Bounds on ground-state correlations in the spinless model with two repulsions on the three-leg ladder at n = 1/2

Spinless fermions move on an infinite one-dimensional lattice with sites A, B and C in each cell. Each cell's bonds, with the far end's cell offset in brackets, are of four types:
  α (legs): A–A(1), C–C(1), with t = 1, V = 2
  β (legs): B–B(1), with t = 1, V = 2
  γ (rungs): A–B, B–C, with t = 1, V = 2
  δ (farther pairs): A–B(1), B–A(1), B–C(1), C–B(1), with t = 0, V = 1.5
Coordination numbers are 5 for A and C, and 8 for B.

  H = Σ_bonds [−t T_ij + V q_i q_j],

with T_ij = c†_i c_j + h.c. and q_i = n_i − ½. There are n = 1/2 fermions per site, or 3/2 per cell, and e is the ground-state energy per site. What can be proved about ⟨q(A0) q(B1)⟩ and ⟨T(B0,B1)⟩ and about other local means, in any ground state averaged over the translations and point symmetries of H? Sites are named by position, so B1 is site B of cell 1.

Bounds and proved ranges are rounded outwards (lower ends down, upper ends up). Percentages and ratios come from the printed numbers.

Averaging also over the particle–hole symmetry changes none of the means bounded here. The state's expectation values (moments) have the given density, and obey four more kinds of constraint. Minimizing and maximizing a mean over all symmetric moments that do so is a semidefinite program, whose dual certifies the range.

Positivity: ⟨O†O⟩ ≥ 0 for every O on one bond, and for all linear combinations of the following. Operators are taken from windows: those of radius 0 to 5, counted in bonds, around the sites B0 B1 hold 2, 12, 18, 24, 30 and 36 sites. The largest supplies c_i. That of radius 1 supplies n_i; c†_i c_j; c_i c_j; q_i c_j. Here a pair i, j is a bond. Adjoints are included. Positivity is also imposed for all O on the sites A0 B0 C0 A1 B1 C1 B2. These involve 639 moments and give e ≥ −1.0471.

Energy: a ground state lies below every trial state. Uncorrelated sites, filled at random, have energy 0. A Hartree–Fock state in a doubled cell (densities that differ by up to 0.38 on equivalent sites) gives e ≤ −0.9373. Matrix-product states of bond dimension 16, 40 and 100 give e ≤ −0.9570, −0.9693 and −0.9722. So the moments' energy is held below −0.9722.

Stationarity: ⟨[H, O]⟩ = 0 for every number-conserving O. A search among O of low degree gave 14 independent equations with no new moments, raising the bound to −1.0444.

Stability: the state is a ground state of H − μN for some chemical potential μ, so ⟨O†[H − μN, O]⟩ ≥ 0. This is imposed for linear combinations of one-site operators from the window of radius 1. Particle–hole symmetry allows μ = 0, so they may add or remove particles. For Hermitian O it is the sum rule ⟨[O, [H, O]]⟩ ≥ 0:
  O = q(A0) gives ⟨T(A0,B0)⟩ + 2⟨T(A0,A1)⟩ ≥ 0.

The table has the proved ranges as constraints are added, and then as some are weakened again.
constraints | ⟨q(A0) q(B1)⟩ | ⟨T(B0,B1)⟩ | seconds
single bonds and energy | −0.250 to 0.250 | −1.000 to 1.000 | <0.1
positivity and energy | −0.177 to 0.086 | −0.069 to 0.638 | 3
+ stationarity | −0.157 to 0.062 | −0.024 to 0.636 | 3
+ stability | −0.157 to 0.062 | −0.024 to 0.636 | 3
all four, with the mean-field ceiling −0.9373 | −0.175 to 0.079 | −0.156 to 0.643 | 3
no energy ceiling | −0.220 to 0.130 | −0.237 to 0.644 | 3
no energy ceiling and no stability | −0.220 to 0.250 | −0.644 to 0.644 | 2
For ⟨q(A0) q(B1)⟩, stationarity narrows the range by 17%. With no ceiling it is 1.6 times as wide, and there stability cuts 26% of the range. For ⟨T(B0,B1)⟩, stationarity narrows the range by 6.6%. With no ceiling it is 1.3 times as wide, and there stability cuts 32% of the range.

With all constraints, the proved ranges are these, beside uncertified values.
mean | bonds apart | proved range | best trial state | mean field
⟨T(B0,B1)⟩ | 1 | −0.024 to 0.636 | 0.461 | 0.443
⟨T(A0,B0)⟩ | 1 | −0.025 to 0.601 | 0.265 | 0.339
⟨T(A0,A1)⟩ | 1 | 0.314 to 0.635 | 0.549 | 0.518
⟨T(A0,B2)⟩ | 2 | −0.265 to 0.081 | −0.171 | −0.174
⟨T(A0,C1)⟩ | 2 | −0.240 to 0.128 | −0.043 | −0.089
⟨q(A0) q(B1)⟩ | 1 | −0.157 to 0.062 | −0.014 | 0.028
⟨q(B0) q(B1)⟩ | 1 | −0.214 to 0.015 | −0.098 | −0.081
⟨q(A0) q(A1)⟩ | 1 | −0.207 to −0.043 | −0.116 | −0.103
⟨q(A0) q(B0)⟩ | 1 | −0.134 to 0.148 | −0.020 | −0.062
⟨q(A0) q(A2)⟩ | 2 | −0.084 to 0.180 | 0.035 | 0.035
⟨q(A0) q(C0)⟩ | 2 | −0.159 to 0.187 | −0.013 | 0.036
⟨q(A0) q(C2)⟩ | 2 | −0.165 to 0.185 | −0.007 | 0.034
⟨q(A0) q(C1)⟩ | 2 | −0.175 to 0.159 | 0.011 | −0.038
⟨q(B0) q(B2)⟩ | 2 | −0.133 to 0.206 | 0.039 | 0.032
⟨q(A0) q(B2)⟩ | 2 | −0.095 to 0.168 | 0.004 | −0.041

The ranges exclude none of the mean-field values. The energy itself is known to 7.4% of the 0.9722 gained over the uncorrelated sites: −1.0444 ≤ e ≤ −0.9722.